The mixture A₂B₂C in a one-dimensional trap, with contact forces

Two bosons A of mass 3, two bosons B of mass 4 and one particle C of mass 1 move in ℝ, each with p²/2m + ½mx² (ħ = ω = 1). A pair at distance r has V = −0.5δ(r) for AA, V = 0.25δ(r) for AB, V = −0.25δ(r) for AC, V = 0.25δ(r) for BB and V = −0.5δ(r) for BC. E is the ground-state energy.

Bounds, including those on the pairs' levels, are rounded outwards (lower ones down, upper ones up). The gap and percentages come from the printed numbers.

The total mass is 6 + 8 + 1 = 15. Post's identity makes H − 1/2 a sum of pair terms ½wp² + ½kr² + V, with k = mm′/15 and w = (m + m′)²/(15mm′). For gδ(r) the lowest level is η√(wk), where 2Γ(¾ − η/2)/Γ(¼ − η/2) = −γ and γ = g/(w³k)^¼.
pair | number | k | w | √(wk) | γ | η | level ≥
AA | 1 | 3/5 | 4/15 | 0.4000 | −1.5309 | −1.0824 | −0.4330
AB | 4 | 4/5 | 49/180 | 0.4667 | 0.7014 | 0.8049 | 0.3756
AC | 2 | 1/5 | 16/45 | 0.2667 | −0.8119 | −0.1344 | −0.0359
BB | 1 | 16/15 | 4/15 | 0.5333 | 0.6629 | 0.7921 | 0.4224
BC | 2 | 4/15 | 5/12 | 0.3333 | −1.34164 | −0.7914 | −0.2638
So E ≥ 0.5 − 0.4330 + 4 × 0.3756 − 2 × 0.0359 + 0.4224 − 2 × 0.2638 = 1.3924.

The internal kinetic energy of A₂ and B₂ can be reshared, since any normalized mix of pᵢ − P/N, pⱼ − P′/N′ and two species' relative momentum is conjugate to r, with P and P′ their total momenta. A share s from N bosons of total mass M gives like pairs w = 4s/M, and n unlike pairs √w = Σ√(s(N − 1)²/Mn) + √((M + M′)²/15MM′n). A gives 0.77 (was 2/5) to AA, 0.14 (was 8/15) to AB and 0.09 (was 1/15) to AC; B gives 0.25 (was 2/5) to AB, 0.33 (was 8/15) to BB and 0.42 (was 1/15) to BC (60 ms to optimize).
pair | w, rounded down | √(wk) | γ | η | level ≥
AA | 0.77 × 2/3 ≥ 0.51333 | 0.5550 | −0.93677 | −0.2695 | −0.1496
AB | [√(0.14 × 1/24) + √(0.25 × 1/32) + √(49/720)]² ≥ 0.18116 | 0.3807 | 0.9520 | 0.8799 | 0.3349
AC | [√(0.09 × 1/12) + √(49/180)]² ≥ 0.37009 | 0.2721 | −0.7879 | −0.1097 | −0.0299
BB | 0.33 × 1/2 ≥ 0.16500 | 0.4195 | 0.9502 | 0.8794 | 0.3689
BC | [√(0.42 × 1/16) + √(27/80)]² ≥ 0.55199 | 0.3837 | −1.0865 | −0.4472 | −0.1716
Now E ≥ 0.5 − 0.1496 + 4 × 0.3349 − 2 × 0.0299 + 0.3689 − 2 × 0.1716 = 1.6559.

From above take exp(−½Σar²), with a = 1.4 for AA, 0.53 for AB, 0.32 for AC, 0.81 for BB and 0.56 for BC. A pair has ⟨r²⟩ = (1/2)R and ⟨δ⟩ = 1/√(πR), where R is its resistance in a network of conductances a. Modes within A have stiffness 2 × 1.4 + 2 × 0.53 + 1 × 0.32 = 4.18 and within B have stiffness 2 × 0.53 + 2 × 0.81 + 1 × 0.56 = 3.24. Energies are rounded up.
pair | R | (1/4)a(1/m + 1/m′) | (1/4)kR | ⟨V⟩ | all such pairs
AA | 2/4.18 ≈ 0.4785 | 0.2334 | 0.0718 | −0.4078 | −0.1026
AB | (1/2)/4.18 + (1/2)/3.24 + 1/2.5273 ≈ 0.6696 | 0.0773 | 0.1340 | 0.1724 | 1.5348
AC | (1/2)/4.18 + 1/1.37284 ≈ 0.84803 | 0.1067 | 0.0425 | −0.1531 | −0.0078
BB | 2/3.24 ≈ 0.6173 | 0.1013 | 0.1647 | 0.1796 | 0.4456
BC | (1/2)/3.24 + 1/1.6116 ≈ 0.7748 | 0.1750 | 0.0517 | −0.3204 | −0.1874
With the centre of mass, E ≤ 2.1826.

So 1.6559 ≤ E ≤ 2.1826. The gap 0.5267 is 24% of the trial state's Σ|⟨V⟩| = 2.22, and resharing closed 33% of Post's. Gaussians of the unrounded widths overshoot the reshared levels by totals of 0.0818 for AA, 0.1566 for AB, 0.0568 for AC, 0.0422 for BB and 0.1620 for BC, leaving 0.0273 for the trial state's extra kinetic energy and rounding. Attraction wins, as E is below the free 2.5.

Changing only AB gives:
V for AB | A's share to AB | Post | reshared | upper
−0.25δ(r) | 0.33 | −0.156 | 0.009 | 0.585
0.125δ(r) | 0.12 | 1.146 | 1.419 | 1.825
0.5δ(r) | 0.197 | 1.728 | 1.954 | 2.831